Pairing of 9 active neutrons in the orbits above ¹³²Sn: quasi-spin bounds

Above a frozen core, the model keeps five levels (f7/2, p3/2, p1/2, h9/2, f5/2) at ε = 0, 0.9, 1.4, 1.6, 2 MeV, with room for 4, 2, 1, 5, 3 time-reversed pairs. Of the 9 neutrons, one in f7/2 stays unpaired (seniority 1), and its fixed energy 0 is left out. With p_j pairs in level j, and S₊ = Σ S_j₊ creating a pair in any state,
H = 1.8 p₂ + 2.8 p₃ + 3.2 p₄ + 4 p₅ − G S₊S₋, G = 0.08 MeV.
Bound the lowest energy E in this sector.

Bounds are rounded outwards (lower ones down, upper ones up), and the terms that go into them to the safe side. Gaps come from the printed numbers, unless stated otherwise.

Blocking leaves Ω = 3, 2, 1, 5, 3 places for 4 pairs. The levels are quasi-spins 3/2, 1, 1/2, 5/2, 3/2, with S_j₊S_j₋ = p_j(Ω_j − p_j + 1). The Fermi sea p = (3, 1, 0, 0, 0) gives E ≤ 1.8 − 0.08·(3·1 + 1·2) = 1.4. The total quasi-spin is ≤ 7, so its Casimir gives S₊S₋ ≤ 4·11 = 44 and E ≥ 1.8 − 0.08·44 = −1.72. The state φ that attains 44 fills each level to 2/7, and has energy (2/7)·34.4 − 3.52 ≤ 6.3086.

Schur complement. The state φ draws 4 of 14 places without replacement, so its energy variance is (4·10/13)·[113.52/14 − (34.4/14)²] ≤ 6.37238. Orthogonal to φ the quasi-spin is ≤ 6, so S₊S₋ ≤ 3·10 and H ≥ 1.8 − 0.08·30 = −0.6. With φ's energy rounded down, the lower root of (6.30857 − E)(−0.6 − E) = 6.37238 gives E ≥ −1.4241.

Cauchy–Schwarz. With weights w = 0.39, 0.27, 0.05, 0.2, 0.09 of sum 1, S₊S₋ ≤ Σ S_j₊S_j₋/w_j, so H ≥ Σ f_j(p_j) with convex f_j:
f₁ = −(0.08/0.39) p(4 − p), increments −0.6154, −0.2051, 0.2051
f₂ = 1.8 p − (0.08/0.27) p(3 − p), increments 1.2074, 1.8000
f₃ = 2.8 p − (0.08/0.05) p(2 − p), increments 1.2000
f₄ = 3.2 p − (0.08/0.2) p(6 − p), increments 1.2000, 2.0000, 2.8000, 3.6000, 4.4000
f₅ = 4 p − (0.08/0.09) p(4 − p), increments 1.3333, 3.1111, 4.8889
The 4 smallest increments end at 1.2000 (next: 1.2000) and give p = (3, 0, 1, 0, 0), so E ≥ −0.61539 + 0 + 1.2 + 0 + 0 ≥ 0.5846.

Barta. No off-diagonal element of H is positive, so E is at least the least local energy Hψ/ψ of any ψ > 0. With the amplitude Π x_j^p_j on each placement of the 4 pairs, Hψ/ψ = Σ 2ε_j p_j − G[4 + (Σ p_j/x_j)(Σ (Ω_j − p_j) x_j)]. For x = 1, 0.418, 0.138, 0.121, 0.0966, the five lowest of the 48 fillings p and the highest are
(3, 1, 0, 0, 0): 1.8 − 0.08·(4 + 5.39235·1.4508) ≥ 0.8541
(0, 0, 0, 1, 3): 15.2 − 0.08·(4 + 39.32037·4.458) ≥ 0.8567
(0, 0, 1, 0, 3): 14.8 − 0.08·(4 + 38.30228·4.441) ≥ 0.8719
(0, 0, 0, 2, 2): 14.4 − 0.08·(4 + 37.23286·4.4336) ≥ 0.8739
(0, 0, 0, 3, 1): 13.6 − 0.08·(4 + 35.14536·4.4092) ≥ 0.8829
(1, 2, 0, 0, 1): 7.6 − 0.08·(4 + 16.13666·2.9362) ≥ 3.4895
So E ≥ 0.8541.

Pair vibrations (RPA). Close the lowest level, with three pairs and energy 0. Let b = S_j₋/√Ω_j above and S_j₊/√Ω_j below. Then b†b is at most the number of excitations and [b, b†] ≤ 1, so Bogoliubov's sum of squares for true bosons, if stable, still bounds H from below. The modes solve
3/z + 2/(1.8 − z) + 1/(2.8 − z) + 5/(3.2 − z) + 3/(4 − z) = 1/0.08.
At z = 1.44668 the left side is at most 2.07372 + 5.66060 + 0.73893 + 2.85174 + 1.17495 < 1/0.08, so this chemical potential is stable, and the root below that is ≤ 0.37058. Its shift from the closed level gives the zero-point energy, and the extra pair counts at the chemical potential, so E ≥ 0 + 1.44668 − (0.37058 − 0) ≥ 1.0761.

The projected BCS state (S₁₊ + 0.17 S₂₊ + 0.046 S₃₊ + 0.036 S₄₊ + 0.025 S₅₊)⁴|blocked⟩/4! has a squared norm of about 0.0728, the t⁴ coefficient of (1 + t)³ (1 + 0.0289 t)² (1 + 0.002116 t) (1 + 0.001296 t)⁵ (1 + 0.000625 t)³. It has ⟨p⟩ ≈ 2.94, 0.889, 0.0350, 0.107, 0.0311 and, from unrounded values, Σ 2ε_j⟨p_j⟩ ≤ 2.165807 and ⟨S₊S₋⟩ ≥ 12.259241, so E ≤ 2.165807 − 0.08·12.259241 ≤ 1.18507. Barta's least and greatest local energies Hψ/ψ for a converged ψ > 0 (48 components, 20 ms) give 1.16409 ≤ E ≤ 1.16410, with ⟨p⟩ ≈ 2.94, 0.905, 0.0320, 0.0980, 0.0290. That upper bound is a gain of 0.2359 MeV on the sea, of which this projected state misses 8.9%.

The column G = 0.08 gives the gap from each lower bound above to 1.16410, as a share of that gain. The other two use their own gains, and retuned, unrounded bounds.
method | G = 0.02 | G = 0.08 | G = 0.32 | time
Casimir | 7450% | 1223% | 108% | <1 ms
Schur | 11998% | 1097% | 55% | <1 ms
Cauchy–Schwarz | 1087% | 246% | 50% | 70 ms
Barta | 346% | 131% | 8.2% | 50 ms
bosons | 17% | 37% | 54% | 90 ms